Closing an energy window from both sides: 8 electrons in 7 orbitals of Co(CN)₂H₃²⁻ with its C4–N5 bond stretched to 2.65 Å

Co(CN)₂H₃²⁻, square pyramidal at the metal, with its C4–N5 bond stretched from 1.17 to 2.65 Å. Its heavy atoms lie in the xy plane. We keep 8 electrons in 7 delocalized RHF/def2-SVP orbitals, named by their main parts, and freeze the other 50. Filled in the mean field: 1 = s(N5), 2 = σ(C4–N5) − p(C4), 3 = pz(N5), 4 = σ(C4–N5) + p(C4). Empty: 5 = σ*(C4–N5), 6 = pz(C4), 7 = p(N5).

H = Σ h_pq E_pq + ½ Σ (pq|rs)(E_pq E_rs − δ_qr E_ps), where E_pq = a_p†a_q + b_p†b_q, and a and b annihilate up and down electrons. Our bounds are for this finite model, defined by these rounded integrals, with h_pq = h_qp, (pq|rs) = (qp|rs) = (rs|pq) and all others zero. Repulsion integrals under 15 were replaced by their mean field. All energies are in millihartree.
h11 = −3688, h22 = −2019, h33 = −3176, h44 = −2815, h55 = −2153, h66 = −1756, h77 = −3308, h12 = 56, h14 = −36, h15 = 119, h24 = −419, h25 = 74, h27 = 126, h36 = 135, h45 = 480, h47 = 15, h57 = 175
(11|11) = 653, (11|22) = 244, (11|33) = 624, (11|44) = 509, (11|55) = 292, (11|66) = 191, (11|77) = 653, (22|22) = 468, (22|33) = 236, (22|44) = 298, (22|55) = 440, (22|66) = 456, (22|77) = 252, (33|33) = 642, (33|44) = 475, (33|55) = 279, (33|66) = 189, (33|77) = 604, (44|44) = 457, (44|55) = 339, (44|66) = 264, (44|77) = 496, (55|55) = 510, (55|66) = 471, (55|77) = 299, (66|66) = 560, (66|77) = 201, (77|77) = 707
(12|12) = 17, (13|13) = 128, (14|14) = 95, (15|15) = 26, (17|17) = 131, (24|24) = 65, (25|25) = 31, (26|26) = 25, (34|34) = 24, (37|37) = 33, (45|45) = 89, (47|47) = 25, (56|56) = 25, (57|57) = 24
(11|12) = −27, (11|15) = −28, (11|24) = 119, (11|25) = −35, (11|27) = −32, (11|36) = −33, (11|45) = −147, (11|47) = −16, (11|57) = −57, (22|12) = 20, (22|14) = 18, (22|24) = −67, (22|25) = 34, (22|27) = 25, (22|45) = 61, (22|57) = 37, (33|12) = −24, (33|15) = −28, (33|24) = 107, (33|25) = −31, (33|27) = −29, (33|36) = −34, (33|45) = −132, (33|57) = −52, (44|15) = −18, (44|24) = 69, (44|25) = −22, (44|27) = −15, (44|36) = −17, (44|45) = −85, (44|57) = −24, (55|12) = 18, (55|14) = 29, (55|24) = −42, (55|25) = 31, (55|27) = 21, (55|45) = 63, (55|57) = 38, (66|12) = 22, (66|14) = 22, (66|24) = −81, (66|25) = 37, (66|27) = 30, (66|36) = 20, (66|45) = 93, (66|57) = 50, (77|12) = −25, (77|15) = −28, (77|17) = −15, (77|24) = 111, (77|25) = −30, (77|27) = −34, (77|36) = −31, (77|45) = −138, (77|47) = −18, (77|57) = −62
(12|14) = 36, (14|15) = −42, (15|17) = −18, (24|27) = −17, (24|45) = −66, (24|57) = −24, (25|45) = 19, (27|45) = 17, (36|45) = 15, (45|57) = 35

We want a narrow window on the energy E of the lowest singlet. Is the lower bound or the trial state more at fault? The variational 2-RDM (two-electron reduced density matrix) lower bound, or bootstrap, is a semidefinite program. Its unknowns are the one- and two-body moments (expectation values), and it minimizes ⟨H⟩ under conditions that the true state meets. The moments that it finds, the minimizer, need not be those of any state. They can be taken real, and averaged over spin rotations and the changes of orbitals' signs that leave H unchanged. We start with the sum rules ⟨N⟩ = 8, ⟨E_pq N⟩ = 8⟨E_pq⟩ and ⟨S²⟩ = 0, and with ⟨O†O⟩ ≥ 0 for every O that removes two electrons (the P condition), adds two (Q) or moves one (G). At each step we try further conditions, going on to larger ones, up to a limit, if none gains much. We shortlist them by their results, and from that list keep the cheapest that gains at least half as much as the best. We then try some larger trial states, and take the smallest that would gain more than that condition did. As if full CI were out of reach, we allow at most 416 coefficients.

For orbital 1, say, n1 = E11, m1 = 2 − n1, q1 = n1 − 1, S1 is its spin, and z1, s1 and d1 project on zero, single and double occupation. A configuration lists the number of electrons in each orbital. The upper bound comes from a cheap configuration-interaction (CI) trial state, here CI in the configurations 2111111, 2112011, 2111012, 2012111, 2111210, 2211110 and 2110112, at −12343.506. Its main configurations, with their weights rounded down, are 2112011 83.8%, 2111012 7.4%, 2111111 6.9%, 2110112 0.85%, 2012111 0.59%, 2211110 0.22%. We start from the minimizer's likeliest configuration, and add others, now and later, in order of their gains in perturbation theory. Numbers are computed in floating point unless they are called proved. Proved bounds are rounded outwards. Unproved energies and gains can be off by 1 in their last digit, as we round them so that they add up. Working uses the printed numbers, an expectation value given without working uses the unrounded moments, and a 0 may be a small number rounded.

Step 1. P, Q and G give −12529.297, which leaves a gap of 185.791. We show a few of the moments, rounded, in units of 10⁻⁴. We mostly pick ones that differ a lot from the trial state's, or that a test below depends on.
moment | meaning | trial state | minimizer
n5 | electrons in σ*(C4–N5) | 867 | 7705
q3 | excess electrons in pz(N5) | 0 | 1195
q3n6 | excess electrons in pz(N5) times electrons in pz(C4) | 0 | −1280
S2·S3 | spin correlation of orbital 2 and pz(N5) | −5642 | −1705
E24 | an electron from orbital 4 to orbital 2 | 146 | 1487
E54 | an electron from orbital 4 to σ*(C4–N5) | −2136 | 482
E34² | a pair from orbital 4 to pz(N5) | 0 | −1469
Against the trial state, the minimizer changes the terms of H that move no electrons by +275.70. Among the others, it saves most on moving an electron from orbital 4 to orbital 2 (−125.73), then an electron from orbital 4 to σ*(C4–N5) (−94.56), then an electron from p(N5) to σ*(C4–N5) (−74.43).

Erdahl's T1 condition is ⟨O†O + OO†⟩ ≥ 0 for any sum O of products of three annihilators. The three-body terms cancel. T2 is like T1, but for products of a creator followed by two annihilators. The negative eigenvalues of the whole T1 matrix, over spin orbitals, add up to −31747 in those units, with most weight on products of the orbitals 345 (8%), 267 (7%), 456 (6%) and 246 (4%). Those of T2 add up to −150157, led by 3†45 (2%), 3†46 (2%), 2†47 (2%) and 6†36 (2%).

To find the numbered tests, we scan thousands of simple inequalities at the minimizer, and pick a few that it breaks, favouring short ones with a large estimated gain.

(1) An orbital that is empty or doubly occupied acts as a spin ½ (Anderson's pseudospin), which adding a pair flips. W = ¼[(n3 − 1)(n4 − 1) − (E34² + E43²)] is a product of the pseudospins of pz(N5) and orbital 4. It is ¼ or −¾ if neither is singly occupied, and otherwise 0. So W ≤ ¼(1 − s3).
⟨¼(1 − s3) − W⟩ = ⟨¼ − ¼ q3 − ¼ s3 + ¼ q3m4 + ½ E34²⟩ = 2500 − ¼(1195) − ¼(7533) + ¼(−187) + ½(−1469) ≈ −463, which is impossible. The trial state gives 0.

(2) X = q3 + n6, the electrons in pz(N5) and pz(C4) less 1, takes integer values, so X² ≥ X.
⟨X⟩ = ⟨q3 + n6⟩ = 1195 + 7266 = 8461
⟨X²⟩ = ⟨1 + n6 − s3 + 2 d6 + 2 q3n6⟩ = 10000 + 7266 − 7533 + 2(246) + 2(−1280) = 7665
⟨½X(X − 1)⟩ = ½(7665) − ½(8461) = −398, which is impossible. The trial state gives 0.

Braces limit O to some orbitals. Doublet or quartet limits O to that spin. We can ask that a few orbitals have a positive reduced density matrix, with only the electron numbers and spins that the other orbitals can complete. Its higher moments are new unknowns, shared with any other condition on those orbitals.
A condition's cost is its number of Lagrange multipliers: one for an equation or inequality, and r(r + 1)/2 for each spin block with r rows, which makes 3724 for P, Q and G. Its least eigenvalue is that of its matrix at the current minimizer, in the moments' units, with a row for each distinct product of operators. Its gain is the rise in the bound when we add it and solve again. A density matrix has a row for each allowed state. Higher moments are chosen to make the least eigenvalue as large as possible, even where kept conditions share them.
To search for good orbitals for a type of condition, we estimate the gains of many choices, solve with up to three of the most promising, and list the best. Other candidates may just take the orbitals of a numbered test. In all we solve with 11 conditions, and list 7.
condition | cost | least eigenvalue | gain
(2) alone | 1 | – | 0.255
(1) alone | 1 | – | 0.664
density matrix of {3,6} | 15 | −50 | 0.255
density matrix of {3,4} | 15 | −232 | 0.664
T2 on {3,4} | 39 | −342 | 0.162
quartet T2 on {1,4,5} | 45 | −15 | 0.128
density matrices of {2,3,4} and {2,4,7} | 210 | −97 | 5.510
We keep the density matrices of {2,3,4} and {2,4,7}, and the gap falls to 180.281.

We can also lower the upper bound. The trial state has 17 coefficients, one for each spin-adapted configuration, and we try some with more.
trial state | coefficients | fall in energy
the same CI with 2211011, 2212010, 2110211, 2112110, 2011112, 2122001, 2121101 and 2210111 added | 31 | 76.748
CI with a fixed number of electrons in each group of orbitals (2 in {1}, 2 in {2,7}, 2 in {3,6}, 2 in {4,5}) | 37 | 25.826
multireference CISD (up to two electrons moved from 2112011 or 2111012) | 290 | 85.077
multireference CISD (up to two electrons moved from 2112011, 2111012 or 2111111) | 371 | 91.688
We move to the same CI with 2211011, 2212010, 2110211, 2112110, 2011112, 2122001, 2121101 and 2210111 added, at −12420.254, and the gap falls to 103.533.

Step 2.
moment | meaning | trial state | minimizer
m4 | holes in orbital 4 | 3528 | 7926
n5 | electrons in σ*(C4–N5) | 2100 | 7663
z1 | s(N5) empty | 0 | 76
q3n6 | excess electrons in pz(N5) times electrons in pz(C4) | 0 | −1440
E54 | an electron from orbital 4 to σ*(C4–N5) | 1743 | 548

The negative eigenvalues of T1 add up to −27007, led by 345 (9%), 267 (8%), 456 (6%) and 237 (4%). Those of T2 add up to −123652, led by 3†45 (2%), 6†36 (2%), 5†36 (2%) and 5†35 (2%).

(3) W = 2 S1·S5 + S1·S2 vanishes unless s(N5) has an unpaired electron. If only orbital 5 has one too, W ≥ −3/2, and if only 2 has, W ≥ −¾. If both have, W is ¾ in the quartet and −¾ ± ½√3 in the doublets. So, rounding down, W ≥ −(13/8) s1.
⟨(13/8) s1 + 2 S1·S5 + S1·S2⟩ = (13/8)(43) + 2(−48) + (−16) ≈ −42, which is impossible. The trial state gives 0.

(4) X = q3 + n6 − m1, the electrons in s(N5), pz(N5) and pz(C4) less 3, takes integer values, so X² ≥ X.
⟨X⟩ = ⟨q3 + n6 − m1⟩ = 1348 + 7034 − 194 = 8188
⟨X²⟩ = ⟨1 + m1 + n6 + 2 z1 − s3 + 2 d6 − 2 m1q3 − 2 m1n6 + 2 q3n6⟩ = 10000 + 194 + 7034 + 2(76) − 7260 + 2(301) − 2(114) − 2(178) + 2(−1440) = 7258
⟨½X(X − 1)⟩ = ½(7258) − ½(8188) = −465, which is impossible. The trial state gives 0.

Three sets in braces give the orbitals for each of O's three factors.
We solve with 24 conditions, and list 9. From a long list like this one we also drop some at random, but never the best of all.
condition | cost | least eigenvalue | gain
(1) alone | 1 | – | 0.000
(4) alone | 1 | – | 0.361
(4) for every choice of orbitals | 35 | – | 0.361
density matrix of {1,2,5} | 105 | −1.4 | 0.242
quartet T2 on {2,3,5,6} | 300 | −419 | 1.067
T1 on {2,3,4,5,6} | 875 | −1037 | 10.025
density matrix of {2,4,5,6} | 902 | −21 | 19.397
quartet T2 on {3,5,6}†{2,4,5,6,7}{3,4,5,6,7} | 1035 | −883 | 6.431
quartet T2 on {2,3,4,5,6} | 1275 | −961 | 6.280
We keep T1 on {2,3,4,5,6}, and the gap falls to 93.508.

trial state | coefficients | fall in energy
the same CI with 2210210, 2102021, 2101121, 2012210, 2012012, 2201021, 0212012 and 2010212 added | 40 | 9.671
CISD (up to two electrons moved from 2112011) | 229 | 7.449
multireference CISD (up to two electrons moved from 2112011 or 2211011) | 290 | 13.202
multireference CISD (up to two electrons moved from 2112011, 2211011 or 2111111) | 371 | 14.952
We move to multireference CISD (up to two electrons moved from 2112011 or 2211011), at −12433.456, and the gap falls to 80.306.

Step 3. The unit is now 10⁻³.
moment | meaning | trial state | minimizer
m4 | holes in orbital 4 | 483 | 799
n6 | electrons in pz(C4) | 1001 | 748
s3 | pz(N5) singly occupied | 981 | 755
E24 | an electron from orbital 4 to orbital 2 | 341 | 209
E54 | an electron from orbital 4 to σ*(C4–N5) | 271 | 25
Against the trial state, the minimizer changes the terms of H that move no electrons by +128.55. Among the others, it saves most on moving an electron from orbital 4 to σ*(C4–N5) (−96.58), then an electron from orbital 4 to orbital 2 (−52.54), then an electron from p(N5) to σ*(C4–N5) (−36.17).

The negative eigenvalues of T1 add up to −1421, led by 267 (8%), 345 (8%), 357 (4%) and 257 (4%). Those of T2 add up to −6497, led by 7†25 (2%), 5†35 (2%), 7†45 (2%) and 7†67 (2%).

Three-positivity is ⟨O†O⟩ ≥ 0 for every O with terms of degree one and three, with the three-body moments as new unknowns.
We solve with 13 conditions, and list 5.
condition | cost | least eigenvalue | gain
density matrix of {2,5,7} | 105 | −2.8 | 1.159
T1 on {2,4,5,7} | 220 | −39 | 1.463
T2 on {2,5,7} | 423 | −26 | 0.232
density matrix of {2,4,5,6} | 902 | −0.76 | 12.006
three-positivity on {2,5,7} | 1094 | −16 | 0.798
We keep the density matrix of {2,4,5,6}, and the gap falls to 68.300.

trial state | coefficients | fall in energy
the same CI with 2010212, 2120201 and 2100221 added | 293 | 1.251
the same CI with 2010212, 2120201, 2100221, 2101220, 2021102, 2220200, 2002220 and 2200220 added | 298 | 1.757
multireference CISD (up to two electrons moved from 2112011 or 2111111) | 359 | 1.680
multireference CISD (up to two electrons moved from 2112011, 2111111 or 2211011) | 371 | 1.750
The condition gained more, so the trial state stays.

Step 4. The unit is now 10⁻⁴.
moment | meaning | trial state | minimizer
m4 | holes in orbital 4 | 4828 | 8150
n6 | electrons in pz(C4) | 10012 | 7788
z1 | s(N5) empty | 4 | 77
S1·S5 | spin correlation of s(N5) and σ*(C4–N5) | −5 | −62
E54 | an electron from orbital 4 to σ*(C4–N5) | 2711 | 592

The negative eigenvalues of T1 add up to −16255, led by 345 (8%), 267 (8%), 456 (6%) and 237 (5%). Those of T2 add up to −68362, led by 3†27 (2%), 6†36 (2%), 3†45 (2%) and 3†56 (2%).

(5) W = S1·S5 − S1·S3 vanishes unless s(N5) has an unpaired electron. If only orbital 5 has one too, W ≥ −¾, and if only 3 has, W ≥ −¼. If both have, W is 0 in the quartet and ±½√3 in the doublets. So, rounding down, W ≥ −⅞ s1.
⟨⅞ s1 + S1·S5 − S1·S3⟩ = ⅞(60) + (−62) − 23 = −32.5, which is impossible. The trial state gives 15.3.

We solve with 9 conditions, and list 4.
condition | cost | least eigenvalue | gain
(5) for every choice of orbitals | 210 | – | 0.134
T1 on {2,4,5,7} | 220 | −421 | 1.561
quartet T2 on {1,2,4,5} | 300 | −46 | 1.028
density matrix of {2,4,5,7} | 902 | −13 | 8.164
We keep the density matrix of {2,4,5,7}, and the gap falls to 60.136.

trial state | coefficients | fall in energy
the same CI with 2010212, 2120201 and 2100221 added | 293 | 1.251
the same CI with 2010212, 2120201, 2100221, 2101220, 2021102, 2220200, 2002220 and 2200220 added | 298 | 1.757
multireference CISD (up to two electrons moved from 2112011 or 2111111) | 359 | 1.680
multireference CISD (up to two electrons moved from 2112011, 2111111 or 2211011) | 371 | 1.750
The condition gained more, so the trial state stays.

Step 5. The unit is now 10⁻³.
moment | meaning | trial state | minimizer
n6 | electrons in pz(C4) | 1001 | 785
s3 | pz(N5) singly occupied | 981 | 720
z1 | s(N5) empty | 0 | 8
S1·S3 | spin correlation of s(N5) and pz(N5) | 0 | 4
E54 | an electron from orbital 4 to σ*(C4–N5) | 271 | 76
Against the trial state, the minimizer changes the terms of H that move no electrons by +127.02. Among the others, it saves most on moving an electron from orbital 4 to σ*(C4–N5) (−67.17), then an electron from p(N5) to σ*(C4–N5) (−42.19), then an electron from orbital 4 to orbital 2 (−24.21).

The negative eigenvalues of T1 add up to −1292, led by 345 (9%), 267 (8%), 456 (8%) and 237 (7%). Those of T2 add up to −5932, led by 3†45 (2%), 3†27 (2%), 3†56 (2%) and 5†36 (2%).

(6) The spin of pz(N5) can couple to s(N5) only while that holds one electron, and S1·S3 is −¾ in a singlet and ¼ in a triplet. So S1·S3 ≤ ¼ s1.
⟨¼ s1 − S1·S3⟩ = ¼(7) − 4 = −2.25, which is impossible. The trial state gives 0.4.

We solve with 13 conditions, and list 6.
condition | cost | least eigenvalue | gain
density matrix of {1,3} | 15 | −1.0 | 0.183
T1 on {2,4,5,7} | 220 | 4.9 | 0.000
T2 on {1,4,5} | 423 | −3.2 | 0.368
density matrix of {3,5,6,7} | 902 | −1.7 | 4.435
three-positivity on {1,4,5} | 1094 | −2.9 | 0.405
T1 on {2,3,4,5,6,7} | 2695 | −71 | 4.623
The last addition has cut the gain of T1 on {2,4,5,7} from 1.561 to 0.000. We keep the density matrix of {3,5,6,7}, and the gap falls to 55.701.

trial state | coefficients | fall in energy
the same CI with 2010212, 2120201 and 2100221 added | 293 | 1.251
the same CI with 2010212, 2120201, 2100221, 2101220, 2021102, 2220200, 2002220 and 2200220 added | 298 | 1.757
multireference CISD (up to two electrons moved from 2112011 or 2111111) | 359 | 1.680
multireference CISD (up to two electrons moved from 2112011, 2111111 or 2211011) | 371 | 1.750
The condition gained more, so the trial state stays.

Step 6. The unit is now 10⁻⁴.
moment | meaning | trial state | minimizer
n6 | electrons in pz(C4) | 10012 | 7883
s3 | pz(N5) singly occupied | 9810 | 7377
z1 | s(N5) empty | 4 | 85
S1·S5 | spin correlation of s(N5) and σ*(C4–N5) | −5 | −61
E54 | an electron from orbital 4 to σ*(C4–N5) | 2711 | 767

The negative eigenvalues of T1 add up to −7220, led by 267 (13%), 345 (13%), 567 (6%) and 234 (5%). Those of T2 add up to −29983, led by 3†27 (3%), 6†36 (2%), 3†36 (2%) and 2†67 (2%).

(7) An odd number of electrons in σ*(C4–N5) leaves a net spin. With Y = n5 − 1 and T = 2 S1 + S5, Y + 2Tz is odd, so its square is at least 1, and averaging over rotations gives 3Y² + 4T² ≥ 3.
⟨Y²⟩ = ⟨1 − n5 + 2 d5⟩ = 10000 − 6799 + 2(1067) = 5335
⟨T²⟩ = ⟨3 s1 + ¾ s5 + 4 S1·S5⟩ = 3(62) + ¾(4665) + 4(−61) ≈ 3441
⟨3Y² + 4T² − 3⟩ = 3(5335) + 4(3441) − 30000 = −231, which is impossible. The trial state gives 238. Mixing in 231/469 ≈ 49% of the trial state would repair it, so alone it can close at most that much of the gap.

We solve with 17 conditions, and list 9.
condition | cost | least eigenvalue | gain
(7) alone | 1 | – | 0.035
(7) for every choice of orbitals | 42 | – | 0.035
quartet T2 on {1,2,4,5} | 300 | −49 | 0.882
three-positivity on {1,4,5} | 1094 | −32 | 0.422
T2 on {1,2,4,5} | 2380 | −52 | 1.126
T1 on {2,3,4,5,6,7} | 2695 | −433 | 2.301
quartet T2 on {1,2,4,6,7}†{1,3,4,5,6,7}{2,3,4,5,6,7} | 5565 | −310 | 1.921
all of T1 | 6958 | −458 | 3.098
T2 on {1,2,4,5,7} | 9150 | −67 | 1.809
We keep T1 on {2,3,4,5,6,7}, and the gap falls to 53.400.

trial state | coefficients | fall in energy
the same CI with 2010212, 2120201 and 2100221 added | 293 | 1.251
the same CI with 2010212, 2120201, 2100221, 2101220, 2021102, 2220200, 2002220 and 2200220 added | 298 | 1.757
multireference CISD (up to two electrons moved from 2112011 or 2111111) | 359 | 1.680
multireference CISD (up to two electrons moved from 2112011, 2111111 or 2211011) | 371 | 1.750
The condition gained more, so the trial state stays.

We stop here, at our limit of six steps.

T2′ extends T2 by letting each of its two squares add its own single annihilators, on any of the same orbitals, to O.
These six additions cost 6486. Leaving out each addition in turn would lose 0.000, 0.000, 14.552, 7.060, 2.113 and 2.301. So T1 on {2,3,4,5,6}, for one, could now be dropped. For comparison, with the last trial state, P, Q and G would leave 73.690 with all of T1 at a cost of 6958, or 52.303 with all of T2′ at a cost of 74781.

For the conditions that we kept, the Lagrange multipliers write H as a constant plus terms with nonnegative expectation values (a sum-of-squares certificate, too long to print). Rounding them and the trial state, checking in exact arithmetic and rounding the result outwards proves −12486.857 ≤ E ≤ −12433.455.
Evaluating the certificate in the trial state shows where the remaining gap is, rounded so as to add up: 2.873 in P, 2.675 in Q, 26.955 in G, 7.031 in the density matrix of {2,4,5,6}, 3.857 in the density matrix of {2,4,5,7}, 4.239 in the density matrix of {3,5,6,7} and 5.770 in T1 on {2,3,4,5,6,7}. The other conditions have under 0.001 each. Full CI, which is affordable here, gives −12435.812, so 2.356 of the gap is the trial state's own error.